A particle in a polyiamond of 33 triangles

·· ·· ▲A ·· ▲B ▼C ▲D ·· ·· ·· ··
·· ·· ▼E ▲F ▼G ▲H ▼I ▲J ▼K ▲L ··
▲M ▼N ▲O ▼P ▲Q ▼R ▲S ▼T ▲U ▼V ▲W
·· ▲X ▼Y ▲Z ▼a ▲b ▼c ·· ▼d ▲e ··
·· ▼f ·· ·· ·· ▼g ·· ·· ·· ·· ··

These equilateral triangles of side 1 are joined along their common edges. Bound the lowest eigenvalue λ₁ of the continuum −∇² with hard walls. Which corners limit the accuracy?

Bounds are rounded outwards (lower ones down, upper ones up), and the tabulated levels μ are rounded down. Gaps come from the printed bounds.

The area is 33√3/4, so Faber–Krahn gives λ₁ ≥ 1.271. Along the three lattice directions, chord lengths ℓ are at most (6, 5, 4) in P; (6, 4, 4) in Q and T; (5, 4, 4) in F. Each chord costs at least π²/ℓ², |∇ψ|² is 2/3 of the three squared derivatives' sum, and no triangle, listed or not, has a smaller Σ1/ℓ² than the first, so λ₁ ≥ (2π²/3)(1/36 + 1/25 + 1/16) ≥ 0.8571.

Crouzeix–Raviart functions are linear on each triangle and match only at edge midpoints. Their lowest level μ obeys μu = 16u − 4s, where s sums u over the other edges of an edge's two triangles. By Collatz–Wielandt, the largest s/u for any positive u on the 38 inner edges bounds μ from below:

edge | u | s | s/u ≤
AE | 12 | 42 | 3.500
BC | 18 | 46 + 18 = 64 | 3.556
BG | 46 | 18 + 67 + 80 = 165 | 3.587
CD | 18 | 18 + 45 = 63 | 3.500
DI | 45 | 18 + 79 + 64 = 161 | 3.578
EF | 42 | 12 + 67 + 72 = 151 | 3.596
FG | 67 | 46 + 42 + 72 + 80 = 240 | 3.583
FP | 72 | 42 + 67 + 64 + 86 = 259 | 3.598
GH | 80 | 46 + 67 + 79 + 96 = 288 | 3.600
HI | 79 | 45 + 80 + 96 + 64 = 285 | 3.608
HR | 96 | 80 + 79 + 97 + 90 = 346 | 3.605
IJ | 64 | 45 + 79 + 41 + 65 = 230 | 3.594
JK | 41 | 64 + 65 + 17 = 146 | 3.561
JT | 65 | 64 + 41 + 74 + 55 = 234 | 3.600
KL | 17 | 41 + 18 = 59 | 3.471
LV | 18 | 17 + 32 + 14 = 63 | 3.500
MN | 9 | 32 | 3.556
NO | 32 | 9 + 64 + 41 = 114 | 3.563
OP | 64 | 72 + 32 + 41 + 86 = 231 | 3.610
OY | 41 | 32 + 64 + 22 + 30 = 148 | 3.610
PQ | 86 | 72 + 64 + 97 + 77 = 310 | 3.605
QR | 97 | 96 + 86 + 77 + 90 = 349 | 3.598
Qa | 77 | 86 + 97 + 44 + 51 = 278 | 3.611
RS | 90 | 96 + 97 + 74 + 56 = 323 | 3.589
ST | 74 | 65 + 90 + 56 + 55 = 266 | 3.595
Sc | 56 | 90 + 74 + 37 = 201 | 3.590
TU | 55 | 65 + 74 + 32 + 27 = 198 | 3.600
UV | 32 | 18 + 55 + 27 + 14 = 114 | 3.563
Ud | 27 | 55 + 32 + 8 = 95 | 3.519
VW | 14 | 18 + 32 = 50 | 3.572
XY | 22 | 41 + 7 + 30 = 78 | 3.546
Xf | 7 | 22 | 3.143
YZ | 30 | 41 + 22 + 44 = 107 | 3.567
Za | 44 | 77 + 30 + 51 = 158 | 3.591
ab | 51 | 77 + 44 + 37 + 25 = 183 | 3.589
bc | 37 | 56 + 51 + 25 = 132 | 3.568
bg | 25 | 51 + 37 = 88 | 3.520
de | 8 | 27 | 3.375

So μ ≥ 16 − 4×278/77 = 120/77, from Qa. Liu's bound 1/λ₁ ≤ 1/μ + (0.1893h)² allows for what such functions miss on triangles of side h. With h = 1 it gives λ₁ ≥ 1.476. From above, take a continuous piecewise linear ψ with these values on the lattice with h = 1/2, where dots lie on the wall:

             ·       ·   ·   ·
           ·   ·   ·   5   5   ·
         ·   1   ·   8  11   8   ·   ·   ·
           ·   4  11  16  16  11   6   3   ·
     ·   ·   ·  11  18  20  17  11   6   3   ·
   ·   1   3   9  16  20  18  12   7   4   1   ·
 ·   ·   ·   6  11  15  15  10   ·   2   ·   ·   ·
       ·   2   5   8   9   7   ·   ·   0   ·
     ·   0   ·   ·   ·   3   ·       ·   ·   ·
       ·   ·           ·   ·
         ·               ·

With Σψ² = 4639 and Σψψ′ = 12121 over neighbouring pairs, λ₁ ≤ 32(13917 − 12121)/(13917 + 12121) ≤ 2.208. On finer meshes, the same two methods give:

h | edges | μ | lower | upper | gap/upper | time
1/2 | 175 | 1.841 | 1.811 | 2.199 | 18% | 9 ms
1/4 | 746 | 1.9316 | 1.923 | 2.067 | 7.0% | 20 ms
1/8 | 3076 | 1.968 | 1.965 | 2.022 | 2.8% | 40 ms
1/16 | 12488 | 1.9828 | 1.982 | 2.005 | 1.1% | 0.7 s (also bounding λ₂ to λ₅)

The finest mesh also proves λ₂ ≥ ρ = 4.01. For a normalized trial state u of energy Λ < ρ and a field σ with div σ = −Λu, let η² = ∫|σ − ∇u|². Lehmann–Goerisch gives 1/λ₁ ≤ 1/Λ + ρη²/(Λ²(ρ − Λ)).

degree | triangles | η² | lower | upper Λ | gap/upper | time
2 | 132 | 0.042 | 1.941 | 2.023 | 4.1% | 20 ms
4 | 132 | 0.011 | 1.978 | 2.0001 | 1.1% | 30 ms
2 | 308, graded | 0.0056 | 1.987 | 1.999 | 0.60% | 20 ms
4 | 484, graded | 5.04×10⁻⁵ | 1.99336 | 1.99347 | 0.0055% | 60 ms

At a corner of angle θ, ψ grows as r to the power 180°/θ. With degree 4 and no grading, the small triangles that touch singular corners hold these shares of η²:

corner shared by | angle | exponent | share
STUcd | 300° | 3/5 | 31.4%
EFNOP | 300° | 3/5 | 29.9%
ABEFG | 300° | 3/5 | 20.6%
MNOXY | 300° | 3/5 | 6.1%
DIJK | 240° | 3/4 | 5.0%
Zabg | 240° | 3/4 | 3.2%
UVWde | 300° | 3/5 | 2.8%
XYZf | 240° | 3/4 | 0.5%
the other seven together | – | – | 0.1%

The rest of the mesh holds 0.4%.